LiHe⁴⁺ at a bond length of 0.4 in a trap: a lower bound from the local energy, built term by term

An electron moves around two fixed nuclei on the z axis: A, of charge 3, at z = −0.2, and B, of charge 2, at z = 0.2. Its distances are a from A, b from B and r from the origin. A harmonic trap of frequency 10 is centred on the origin. E is the ground-state energy. In atomic units, without the constant Coulomb energy between A and B,
  H = −∇²/2 + V, with V = −3/a − 2/b + 50r².
A large variational calculation gives E ≈ −2.6306 (computed). The task is to prove a lower bound without a basis set.

Use the prolate spheroidal coordinates λ = 5(a + b)/2 and μ = 5(a − b)/2, and let p = λ² − μ², so that λ ≥ 1, −1 ≤ μ ≤ 1 and V = 2(−1 + λ² + μ²) − 25λ/p + 5μ/p. The lowest state is unique and has no nodes, so it is a function of λ and μ. With Δ = ∇²,
  |∇λ|² = 25(λ² − 1)/p, |∇μ|² = 25(1 − μ²)/p, ∇λ·∇μ = 0, Δλ = 50λ/p, Δμ = −50μ/p.

The local energy of φ = exp(−S) is
  W = Hφ/φ = V + ΔS/2 − |∇S|²/2.
For any state ψ of this form, integration by parts gives ⟨ψ|H − W|ψ⟩ = ∫|∇ψ − ψ∇φ/φ|²/2 ≥ 0, so E ≥ inf W (Barta's inequality). Here S must be finite inside the region. It may have cusps, but no kink across a surface, which would add a delta function to W. W is concave in the coefficients of S, so optimizing them is a convex problem with one constraint for each configuration, and only a few constraints are active. Adding a multiple of f to S changes W at the rate Δf/2 − ∇S·∇f. It can raise the best bound by at most its coefficient times the sum of these rates, weighted by the active constraints' Lagrange multipliers. Limits are for ε → 0⁺. Where W diverges, the constraint is that its leading coefficient is not negative, and the rates are those of that coefficient. The rates use the printed coefficients. Multipliers and optimized values are only computed. The multipliers add up to 1, apart from those where W diverges, and negligible ones are left out. “Proved” means that W ≥ the bound, with its denominators cleared, was verified rigorously for all configurations by Bernstein subdivision. Proved bounds are rounded down, and the gaps and their percentages come from the bounds and E as printed.

Start with S = αλ + βμ, for which
  W = −25α²(λ² − 1)/(2p) − 25β²(1 − μ²)/(2p) + 2(−1 + λ² + μ²) + 25(α − 1)λ/p + 5(1 − 5β)μ/p.
With β = 0.2 and α = 1.1, E ≥ −7.7 is proved, which leaves a gap of 5.1 to the computed E.
At the optimum, the active constraints are:
  (1) λ = 1.53, μ = 1 (on the axis, 0.11 from B): multiplier 0.5
  (2) λ = 1.53, μ = −1 (on the axis, 0.11 from A): multiplier 0.5
Constraint (1) lies on μ = 1, where
  W = −25α²/2 + 2λ² + 5(1 − 5β)/(λ² − 1) + 25(α − 1)λ/(λ² − 1).

Each new term comes from a scan of simple ones, with constants sized from the variational wave function. Every candidate in turn is added, with all the coefficients roughly optimized, and one is picked by how much of the gap it closes, with a penalty for a long Δf. The other candidates shown are sampled afterwards, favouring those that gain, but leaving out any that beat it or nearly tie. Pairs of the candidates shown are tried too, though some may be skipped. A pair is kept only if it looks clearly better than those tried that include the term picked and have no tiny coefficient. The search also tries dropping a term that it added earlier, or changing any constant in it. These tries are reported only when they are adopted.

Round 1. About 60 candidates are tried for a term γf, including these:
  f = ln(10 + λ² − μ²), Δf = (100(λ² − μ² − λ⁴ + μ⁴)/(10 + λ² − μ²)² − 50(2 − 3λ² − 3μ²)/(10 + λ² − μ²))/p.
  f = μ⁴, Δf = 100(3μ² − 5μ⁴)/p.
  f = ln(λ), Δf = 25(1/λ² + 1)/p.
  f = λ², Δf = 50(3λ² − 1)/p.
  f = μ⁴/λ, Δf = 50(6μ²/λ − μ⁴/λ³ − 10μ⁴/λ)/p.
With all the coefficients optimized again:
  f | rates at (1), (2) | weighted sum | best γ | bound
  ln(10 + λ² − μ²) | 4.9, 4.9 | 4.9 | 0.67 | −4.8
  μ⁴ | −75, −75 | −75 | −0.035 | −5.8
  ln(λ) | −4.7, −4.7 | −4.7 | −0.41 | −5.8
  λ² | 28, 28 | 28 | 0.14 | −4.3
  μ⁴/λ | −42, −42 | −42 | −0.061 | −5.9
Keep λ², so that S = αλ + βμ + γλ².
With γ = 0.135, β = 0.2 and α = 0.73, E ≥ −4.3 is proved, which leaves a gap of 1.7.
At the optimum, the active constraints are:
  (1) λ = 1.93, μ = 1 (on the axis, 0.19 from B): multiplier 1
  (2) λ = 1, μ = ε − 1 (at A): εW → 25α/2 + 25β/2 + 25γ − 15, multiplier 0.91
  (3) λ = 1 + ε, μ = 1 (at B): εW → 25α/2 − 25β/2 + 25γ − 10, multiplier 0.17

Round 2. About 55 candidates are tried for a term δf, including these:
  f = ln(1 + μ²), Δf = (50(1 − 3μ²)/(1 + μ²) + 100(μ⁴ − μ²)/(1 + μ²)²)/p.
  f = λμ², Δf = 50(λ − 2λμ²)/p.
  f = ln(3 − μ²), Δf = (50(3μ² − 1)/(3 − μ²) + 100(μ⁴ − μ²)/(3 − μ²)²)/p.
  f = μ², Δf = 50(1 − 3μ²)/p.
With all the coefficients optimized again:
  f | rates at (1), (2), (3) | weighted sum | best δ | bound
  ln(1 + μ²) | −9.2, −13, −13 | −23 | −0.052 | −3.12
  λμ² | −49, −13, −13 | −63 | −0.019 | −3.35
  ln(3 − μ²) | 9.2, 13, 13 | 23 | 0.068 | −2.78
  μ² | −18, −25, −25 | −45 | −0.032 | −2.88
Keep ln(3 − μ²), so that S = αλ + βμ + γλ² + δ ln(3 − μ²).
With δ = 0.0684, γ = 0.146, β = 0.2005 and α = 0.6402, E ≥ −2.783 is proved, which leaves a gap of 0.15.
At the optimum, the active constraints are:
  (1) λ = 1.96, μ = −0.13 (0.37 from A): multiplier 0.819
  (2) λ = 1, μ = −0.13 (between A and B, 0.17 from A): multiplier 0.16
  (3) λ = 1, μ = −0.92 (between A and B, 0.016 from A): multiplier 0.02
  (4) λ = 2, μ = −0.92 (0.22 from A): multiplier 0.001
  (5) λ = 1 + ε, μ = 1 (at B): εW → 25α/2 − 25β/2 + 25γ + 25δ/2 − 10, multiplier 0.13
Constraint (2) lies on λ = 1, where
  W = 2μ² + 25(α + 2γ − 1)/(1 − μ²) + 5(1 − 5β)μ/(1 − μ²) + 50δμ²/((1 − μ²)(3 − μ²)) − 25δ/(3 − μ²) − 50δμ²/(3 − μ²)² − 25(β − 2δμ/(3 − μ²))²/2.

Round 3. About 55 candidates are tried for a term ηf, including these:
  f = ln(10 + λ²), Δf = (50(3λ² − 1)/(10 + λ²) + 100(λ² − λ⁴)/(10 + λ²)²)/p.
  f = ln(10 + λ² − μ²).
  f = 1/(4 + μ), Δf = (50μ/(4 + μ)² + 50(1 − μ²)/(4 + μ)³)/p.
  f = ln(0.5 + λ + μ), Δf = (50(λ − μ)/(0.5 + λ + μ) + 25(μ² − λ²)/(0.5 + λ + μ)²)/p.
The rates are left out, because not all their weighted sums are reliable.
With all the coefficients optimized again:
  f | best η | bound
  ln(10 + λ²) | −0.34 | −2.679
  ln(10 + λ² − μ²) | −0.36 | −2.721
  1/(4 + μ) | 0.42 | −2.772
  ln(0.5 + λ + μ) | no gain (meaning under about 1% of what is left to gain)
Keep ln(10 + λ²), so that S = αλ + βμ + γλ² + δ ln(3 − μ²) + η ln(10 + λ²).
With η = −0.34, δ = 0.0652, γ = 0.1658, β = 0.2002 and α = 0.6657, E ≥ −2.68 is proved, which leaves a gap of 0.049.
At the optimum, the active constraints are:
  (1) λ = 1.29, μ = −0.12 (0.23 from A): multiplier 0.6
  (2) λ = 2.4, μ = 1 (on the axis, 0.28 from B): multiplier 0.27
  (3) λ = 1.27, μ = −0.95 (0.064 from A): multiplier 0.06
  (4) λ = 2.4, μ = −0.1 (0.46 from A): multiplier 0.05
  (5) λ = 2.38, μ = −0.95 (0.29 from A): multiplier 0.02

Round 4. Try other constants in the term ln(3 − μ²), written as ln(1 + k − μ²):
  k = 0.3: −2.798
  k = 1: −2.663
  k = 5: −2.728
  k = 10: −2.749
Keep k = 1, so that S = αλ + βμ + γλ² + δ ln(2 − μ²) + η ln(10 + λ²).
With η = −0.34, δ = 0.0398, γ = 0.166, β = 0.204 and α = 0.6645, E ≥ −2.665 is proved, which leaves a gap of 0.034.
At the optimum, the active constraints are:
  (1) λ = 1.29, μ = −0.09 (0.24 from A): multiplier 0.36
  (2) λ = 2.39, μ = 0.85 (0.31 from B): multiplier 0.21
  (3) λ = 1.28, μ = −0.78 (0.10 from A): multiplier 0.19
  (4) λ = 2.4, μ = −0.1 (0.46 from A): multiplier 0.18
  (5) λ = 1.28, μ = 0.86 (0.084 from B): multiplier 0.06

Round 5. About 50 candidates are tried for a term ζf, including these:
  f = 1/(1.3 + μ), Δf = (50μ/(1.3 + μ)² + 50(1 − μ²)/(1.3 + μ)³)/p.
  f = 1/λ², Δf = 50(1/λ² − 3/λ⁴)/p.
  f = 1/(4 − μ), Δf = (50(1 − μ²)/(4 − μ)³ − 50μ/(4 − μ)²)/p.
  f = 1/(2 − μ), Δf = (50(1 − μ²)/(2 − μ)³ − 50μ/(2 − μ)²)/p.
With all the coefficients optimized again:
  f | rates at (1), (2), (3), (4), (5) | weighted sum | best ζ | bound
  1/(1.3 + μ) | 9.6, 1.1, 6.3, 2.8, 6.1 | 5.8 | 0.0017 | −2.657
  1/λ² | 2.2, 5.1, 2.7, 4.4, 3.1 | 3.4 | 0.00078 | −2.661
  1/(4 − μ) | 0.114, −0.406, 0.812, 0.0351, −2.30 | −0.022 | −0.14 | −2.662
  1/(2 − μ) | 1.2, −2.5, 2.6, 0.36, −14 | −0.37 | −0.016 | −2.660
Keep 1/(1.3 + μ), so that S = αλ + βμ + γλ² + δ ln(2 − μ²) + η ln(10 + λ²) + ζ/(1.3 + μ).
With ζ = 0.0017, η = −0.34, δ = 0.0406, γ = 0.166, β = 0.2047 and α = 0.66425, E ≥ −2.658 is proved, which leaves a gap of 0.027.
At the optimum, the active constraints are:
  (1) λ = 1.28, μ = −0.05 (0.25 from A): multiplier 0.505
  (2) λ = 2.39, μ = 0.85 (0.31 from B): multiplier 0.34
  (3) λ = 1.29, μ = −0.87 (0.084 from A): multiplier 0.13
  (4) λ = 2.4, μ = −0.1 (0.46 from A): multiplier 0.01
  (5) λ = 2.39, μ = −0.88 (0.30 from A): multiplier 0.008
  (6) λ = 1.28, μ = 0.85 (0.086 from B): multiplier 0.007

Round 6. About 45 candidates are tried for a term κf, including these:
  f = μ⁴/λ.
  f = 1/(0.5 + λ − μ), Δf = −200/((1 + 2λ − 2μ)³(λ − μ)).
  f = μ²/(1 + μ²), Δf = (50(1 − 3μ²)/(1 + μ²) + 50(7μ⁴ − 5μ²)/(1 + μ²)² + 200(μ⁴ − μ⁶)/(1 + μ²)³)/p.
  f = 1/(5 + λ − μ), Δf = −250/((5 + λ − μ)³(λ − μ)).
With all the coefficients optimized again:
  f | rates at (1), (2), (3), (4), (5), (6) | weighted sum | best κ | bound
  μ⁴/λ | 0.18, 0.66, −23, 0.11, 0.64, −22 | −2.8 | −0.0023 | −2.6538
  1/(0.5 + λ − μ) | 0.49, 6.7, 2.1, 2.8, 2.2, −17 | 2.7 | no gain
  μ²/(1 + μ²) | 15, −2.9, −14, 4.1, −2.6, −16 | 4.7 | 0.0033 | −2.6455
  1/(5 + λ − μ) | −0.20, 0.45, 0.17, 0.37, 0.40, −1.3 | 0.072 | no gain
Keep μ²/(1 + μ²), so that S = αλ + βμ + γλ² + δ ln(2 − μ²) + η ln(10 + λ²) + ζ/(1.3 + μ) + κμ²/(1 + μ²).
With κ = 0.0033, ζ = 0.00255, η = −0.34, δ = 0.04574, γ = 0.166, β = 0.205 and α = 0.6638, E ≥ −2.6462 is proved, which leaves a gap of 0.016.

So far, S = 0.6638λ + 0.205μ + 0.166λ² + 0.04574 ln(2 − μ²) − 0.34 ln(10 + λ²) + 0.00255/(1.3 + μ) + 0.0033μ²/(1 + μ²)
gives E ≥ −2.6462. The gap is 0.31% of the first one. Optimized, all the terms give −2.6455, and leaving out one that was added earlier would give:
  without λ²: −3.57
  without ln(2 − μ²): −2.96
  without ln(10 + λ²): −2.753
  without 1/(1.3 + μ): −2.662

The search went further. Those steps are left out, as each gained little or was not proved, but they did lead to a better bound. The best one proved is E ≥ −2.6439, which leaves a gap of 0.013, and comes from
  S = 0.66744λ + 0.205μ + 0.1666λ² + 0.0457 ln(2 − μ²) − 0.36 ln(10 + λ²) + 0.00255/(1.3 + μ) + 0.0033μ²/(1 + μ²) + 0.0008/λ².